Size consistency of a 2-RDM bound: one C–O σ bond and two lone pairs of methanediol with its C–O3 bond stretched to 2.40 Å, far from 4 electrons in 4 orbitals of triplet cyanocarbene with its C2–C3–H angle at 180°

A. Methanediol (CH₄O₂, SMILES OCO, with its heavy atoms numbered from the left), with its C–O3 bond stretched from 1.39 to 2.40 Å. We keep 6 electrons in 4 localized RHF/6-31G orbitals, and freeze the other 20. Filled in the mean field: 1 = σ(C–O3), 2 = sp(O3), 3 = p(O3). Empty: 4 = σ*(C–O3).

B. Triplet cyanocarbene (C₂HN, SMILES N#C[CH], with its heavy atoms numbered from the left), with its C2–C3–H angle set to 180°. It lies in the xy plane. Bond lengths in Å: N–C2 1.20; C2–C3 1.27. We keep 4 electrons in 4 localized ROHF/6-31G* orbitals of the triplet, and freeze the other 16. Filled in the mean field: 5 = πz(N–C2). Half filled: 6 = p(N) − p(C3), 7 = pz(N) − pz(C3). Empty: 8 = πz*(N–C2–C3).

H = Σ h_pq E_pq + ½ Σ (pq|rs)(E_pq E_rs − δ_qr E_ps), where E_pq = a_p†a_q + b_p†b_q, and a and b annihilate up and down electrons. Our bounds are for this finite model, defined by these rounded integrals, with h_pq = h_qp, (pq|rs) = (qp|rs) = (rs|pq) and all others zero. All energies are in millihartree.
h11 = −3068, h22 = −4078, h33 = −3573, h44 = −2061, h55 = −1620, h66 = −1460, h77 = −1414, h88 = −1167, h12 = −162, h13 = −1, h14 = 836, h24 = 38, h34 = −12, h57 = 48, h58 = 54, h78 = −34
(11|11) = 549, (11|22) = 557, (11|33) = 546, (11|44) = 434, (22|22) = 871, (22|33) = 724, (22|44) = 378, (33|33) = 761, (33|44) = 369, (44|44) = 502, (55|55) = 477, (55|66) = 331, (55|77) = 348, (55|88) = 479, (66|66) = 452, (66|77) = 413, (66|88) = 359, (77|77) = 452, (77|88) = 377, (88|88) = 507
(12|12) = 70, (13|13) = 30, (14|14) = 157, (23|23) = 119, (24|24) = 35, (34|34) = 12, (56|56) = 7, (57|57) = 86, (58|58) = 116, (67|67) = 19, (68|68) = 7, (78|78) = 87
(11|12) = 40, (11|14) = −106, (11|24) = −25, (11|34) = 2, (22|12) = −14, (22|14) = −205, (22|24) = 9, (22|34) = 3, (33|12) = 11, (33|14) = −193, (33|24) = −4, (33|34) = 3, (44|12) = 22, (44|14) = 43, (44|24) = −21, (55|57) = 55, (55|58) = −20, (55|78) = 63, (66|57) = −47, (66|78) = −50, (77|57) = −55, (77|58) = 7, (77|78) = −60, (88|57) = 34, (88|58) = −30, (88|78) = 48
(12|14) = −4, (12|24) = −48, (13|23) = 18, (13|34) = −18, (14|24) = −2, (14|34) = −2, (23|24) = 1, (23|34) = −7, (56|67) = −4, (56|68) = 5, (57|58) = 47, (57|78) = 77, (58|78) = 28, (67|68) = −5

A and B are so far apart that they don't interact, but we treat them as one system, with one electron added, so N = 11. Does the error of a lower bound add over the two, and how cheaply can we bound the energy E of the lowest doublet to within 1.5, using no density matrix that covers a whole molecule? The variational 2-RDM (two-electron reduced density matrix) lower bound, or bootstrap, is a semidefinite program. Its unknowns are the one- and two-body moments (expectation values), and it minimizes ⟨H⟩ under conditions that the true state meets. The moments that it finds, the minimizer, need not be those of any state. They can be taken real, and averaged over spin rotations, the changes of orbitals' signs that leave H unchanged and a common phase of A's orbitals. For an open shell, averaging over rotations makes the program smaller but the bound weaker. We start with the sum rules ⟨N⟩ = 11, ⟨E_pq N⟩ = 11⟨E_pq⟩ and ⟨S²⟩ = ¾, and with ⟨O†O⟩ ≥ 0 for every O that removes two electrons (the P condition), adds two (Q) or moves one (G). At each step we try further conditions, going on to larger ones, up to a limit, if none gains much. We shortlist them by their results, and from that list keep the cheapest that meets the target, or else the cheapest that gains at least three quarters as much as the best.

For orbital 1, say, n1 = E11, m1 = 2 − n1, q1 = n1 − 1, S1 is its spin, and z1, s1 and d1 project on zero, single and double occupation. A configuration lists the number of electrons in each orbital. The upper bound comes from a trial state, here the lowest doublet eigenvector, at −16389.13. Its main configurations, with their weights rounded down, are 22202210 85.0%, 02222210 6.8%, 22201211 2.4%, 12212210 1.9%, 22202201 1.2%, 22200212 1.1%. Numbers are computed in floating point unless they are called proved. Proved bounds are rounded outwards. Unproved energies and gains can be off by 1 in their last digit, as we round them so that they add up. Working uses the printed numbers, an expectation value given without working uses the unrounded moments, and a 0 may be a small number rounded.

The best way to share the electrons is A with 6 electrons and spin 0, at −12432.53, and B with 5 electrons and spin ½, at −3956.60. On each alone, P, Q and G leave gaps of 0.00 and 5.51, which add up to 5.51. H has no terms that link A and B, so equally good minimizers can differ in the moments that do, and a difference or violation there may cost no energy.

Step 1. P, Q and G give −16434.49, which leaves a gap of 45.36. We show a few of the moments, rounded, in units of 10⁻³. We mostly pick ones that differ a lot from the trial state's, or that a test below depends on.
moment | meaning | trial state | minimizer
d4 | σ*(C–O3) of A doubly occupied | 76 | 34
m6 | holes in orbital 6 | 1 | 715
m1n4 | holes in σ(C–O3) of A times electrons in σ*(C–O3) of A | 318 | 415
m6n8 | holes in orbital 6 times electrons in πz*(N–C2–C3) of B | 1 | 39
m6q7 | holes in orbital 6 times excess electrons in orbital 7 | 1 | 453
S4·S6 | spin correlation of σ*(C–O3) of A and orbital 6 | 0 | −292
E87² | a pair from orbital 7 to πz*(N–C2–C3) of B | −1 | −119
Against the trial state, the minimizer changes the terms of H that move no electrons by −65.7. Among the others, it saves most on moving a pair from orbital 7 to πz*(N–C2–C3) of B (−10.3), then an electron from orbital 7 to πz*(N–C2–C3) of B (−5.7), then a pair from πz(N–C2) of B to πz*(N–C2–C3) of B (−4.7).

From the trial state to the minimizer, A's mean number of electrons goes 6.0000 → 6.3594, its variance 0.0000 → 0.0054 and its squared spin 0.0000 → 0.4381. A's energy changes by +26.14, and B's by −71.50.

At each step we separately build a bound on each molecule's own energy, and may reserve a numbered test for one of them, even if other kinds of test promise more. To find the other numbered tests, we scan thousands of simple inequalities at the minimizer, and pick a few that it breaks, favouring short ones with a large estimated gain.

(1) X = n4 − m1 − m3, the electrons in σ(C–O3) of A, p(O3) of A and σ*(C–O3) of A less 4, takes integer values, so X² ≥ X.
⟨X⟩ = ⟨n4 − m1 − m3⟩ = 578 − 212 − 0 = 366
⟨X²⟩ = ⟨m1 + m3 + n4 + 2 z1 + 2 z3 + 2 d4 + 2 m1m3 − 2 m1n4 − 2 m3n4⟩ = 212 + 0 + 578 + 2(59) + 2(0) + 2(34) + 2(0) − 2(415) − 2(0) = 146
⟨½X(X − 1)⟩ = ½(146) − ½(366) = −110, which is impossible. The trial state gives 0.3.

(2) An odd number of electrons in σ(C–O3) of A and p(O3) of A leaves a net spin. With Y = m1 + m3 − 2 n4 + 1 and T = S1 − S3, Y + 2Tz is odd, so its square is at least 1, and averaging over rotations gives 3Y² + 4T² ≥ 3.
⟨Y²⟩ = ⟨1 + 3 m1 + 3 m3 + 2 z1 + 2 z3 + 8 d4 + 2 m1m3 − 4 m1n4 − 4 m3n4⟩ = 1000 + 3(212) + 3(0) + 2(59) + 2(0) + 8(34) + 2(0) − 4(415) − 4(0) = 366
⟨T²⟩ = ⟨¾ s1 + ¾ s3 − 2 S1·S3⟩ = ¾(95) + ¾(0) − 2(0) ≈ 71
⟨3Y² + 4T² − 3⟩ = 3(366) + 4(71) − 3000 = −1618, which is impossible. The trial state gives 43.

(3) Let F be the part of H on molecule B.
Diagonalizing it for each number of electrons and spin that can occur there, and rounding down to eighths, shows that F is at least: (0, 0) 0, (1, ½) −1638.375, (2, 0) −2866.5, (2, 1) −2773.75, (3, ½) −3624.125, (3, 3/2) −3527.5, (4, 0) −3979, (4, 1) −4015.875, (4, 2) −3676, (5, ½) −3956.625, (5, 3/2) −3668.875, (6, 0) −3530.125, (6, 1) −3242.375, (7, ½) −2425.25, (8, 0) −850.
With X = n5 + n6 + n7 + n8 − 5, it follows that F ≥ L = −3956.875 + 59 X. This is a subsystem constraint.
As plain numbers, the minimizer has ⟨F⟩ = −4028.1 and ⟨X⟩ = −0.3594, so ⟨F − L⟩ = −4028.1 + 3956.875 − 59(−0.3594) ≈ −50.02, which is impossible. The trial state gives 0.27.

Erdahl's T1 condition is ⟨O†O + OO†⟩ ≥ 0 for any sum O of products of three annihilators. The three-body terms cancel. T2 is like T1, but for products of a creator followed by two annihilators. T2′ extends T2 by letting each of its two squares add its own single annihilators, on any of the same orbitals, to O. Braces limit O to some orbitals. Three sets in braces give the orbitals for each of O's three factors. Doublet or quartet limits O to that spin. We can ask that a few orbitals have a positive reduced density matrix, with only the electron numbers and spins that the other orbitals can complete. Its higher moments are new unknowns, shared with any other condition on those orbitals.
A condition's cost is its number of Lagrange multipliers: one for an equation or inequality, and r(r + 1)/2 for each spin block with r rows, which makes 6304 for P, Q and G. Its least eigenvalue is that of its matrix at the current minimizer, in the moments' units, with a row for each distinct product of operators. Its gain is the rise in the bound when we add it and solve again. A density matrix has a row for each allowed state. Higher moments are chosen to make the least eigenvalue as large as possible, even where kept conditions share them.
We usually include T1 or T2 on one whole molecule, drawn at random. To search for good orbitals for another condition, we estimate the gains of many choices, solve with up to three of the most promising, and list the best. Other candidates may just take the orbitals of a numbered test. In all we solve with 15 conditions, and list 10.
condition | cost | least eigenvalue | gain
(3) alone | 1 | – | 43.75
(1) alone | 1 | – | 36.22
(2) alone | 1 | – | 29.43
density matrix of {1,3,4} | 104 | −4.5 | 36.22
quartet T1 on {1,2,3,5,7,8} | 210 | −17 | 2.21
T1 on {1,2,3,4} | 220 | −70 | 18.12
quartet T2 on {5,6,7,8} | 300 | −21 | 3.41
doublet T1 on {4,7,8}{4,7,8}{1,5,7,8} | 351 | −67 | 16.71
T2′ on {5,7,8}†{5,8}{5,7,8} | 510 | −20 | 6.78
T2 on {1,2,3,4} | 2380 | −0.03 | 0.01
We keep (3) alone, and the gap falls to 1.61.

Step 2. The unit is now 10⁻⁴.
moment | meaning | trial state | minimizer
d4 | σ*(C–O3) of A doubly occupied | 762 | 632
m6 | holes in orbital 6 | 8 | 5179
s7 | orbital 7 singly occupied | 9832 | 5543
m1n4 | holes in σ(C–O3) of A times electrons in σ*(C–O3) of A | 3182 | 3787
E87 | an electron from orbital 7 to πz*(N–C2–C3) of B | 1232 | 1575

A's mean number of electrons goes 6.0000 → 6.1146, its variance 0.0000 → 0.0040 and its squared spin 0.0000 → 0.1590. A's energy changes by +5.427, and B's by −7.035.

(4) An odd number of electrons in σ(C–O3) of A and p(O3) of A leaves a net spin. With Y = m1 − m3 − 2 n4 + 1 and T = S1 − S3, Y + 2Tz is odd, so 3Y² + 4T² ≥ 3.
⟨Y²⟩ = ⟨1 + 3 m1 − m3 + 2 z1 + 2 z3 + 8 d4 − 2 m1m3 − 4 m1n4 + 4 m3n4⟩ = 10000 + 3(1983) − 2 + 2(697) + 2(0) + 8(632) − 2(0) − 4(3787) + 4(3) = 7261
⟨T²⟩ = ⟨¾ s1 + ¾ s3 − 2 S1·S3⟩ = ¾(589) + ¾(1) − 2(0) = 442.5
⟨3Y² + 4T² − 3⟩ = 3(7261) + 4(442.5) − 30000 = −6447, which is impossible. The trial state gives 474.

We solve with 12 conditions, and list 8.
condition | cost | least eigenvalue | gain
(4) alone | 1 | – | 0.63
density matrix of {1,3,4} | 104 | −18 | 1.30
density matrix of {1,2,4} | 104 | −20 | 1.32
quartet T1 on {1,2,3,5,7,8} | 210 | −113 | 0.00
T1 on {1,2,3,4} | 220 | −294 | 1.34
quartet T2 on {4,5,7,8} | 300 | −213 | 0.00
T2′ on {5,7,8}†{7,8}{5,7,8} | 510 | −211 | 0.00
T2 on {1,2,3,4} | 2380 | −0.93 | 0.03
The last addition has cut the gain of quartet T1 on {1,2,3,5,7,8} from 2.21 to 0.00. We keep (4) alone, and the gap falls to 0.98.

In place of our additions, the density matrices of {1,2,3,4} and {5,6,7,8} would treat each molecule exactly, cost 1694 and leave 0.00. Since H conserves A's number of electrons, we could also fix it with further sum rules, and take the least of the bounds for all possible numbers. For those nearest the trial state's, P, Q and G alone then give −15602.23 for 5, −16396.44 for 6 and −16318.63 for 7.

Our two additions cost 2, and meet the target. Leaving out each addition in turn would lose 42.55 and 0.63. For comparison, P, Q and G would leave 22.23 with all of T1 at a cost of 15792, or 35.72 with all of T2′ at a cost of 164856.

For the member of the multiplet with Sz = S, which S₊ annihilates, instead of the average over rotations, P, Q and G alone would cost 18200 and leave an energy gap of 41.08.

For the conditions that we kept, the Lagrange multipliers write H as a constant plus terms with nonnegative expectation values (a sum-of-squares certificate, too long to print). Rounding them and the trial state, checking in exact arithmetic and rounding the result outwards proves −16390.12 ≤ E ≤ −16389.12.
Evaluating the certificate in the trial state shows where the remaining gap is, rounded so as to add up: 0.12 in P, 0.09 in Q, 0.44 in G, 0.27 in (3) and 0.06 in (4).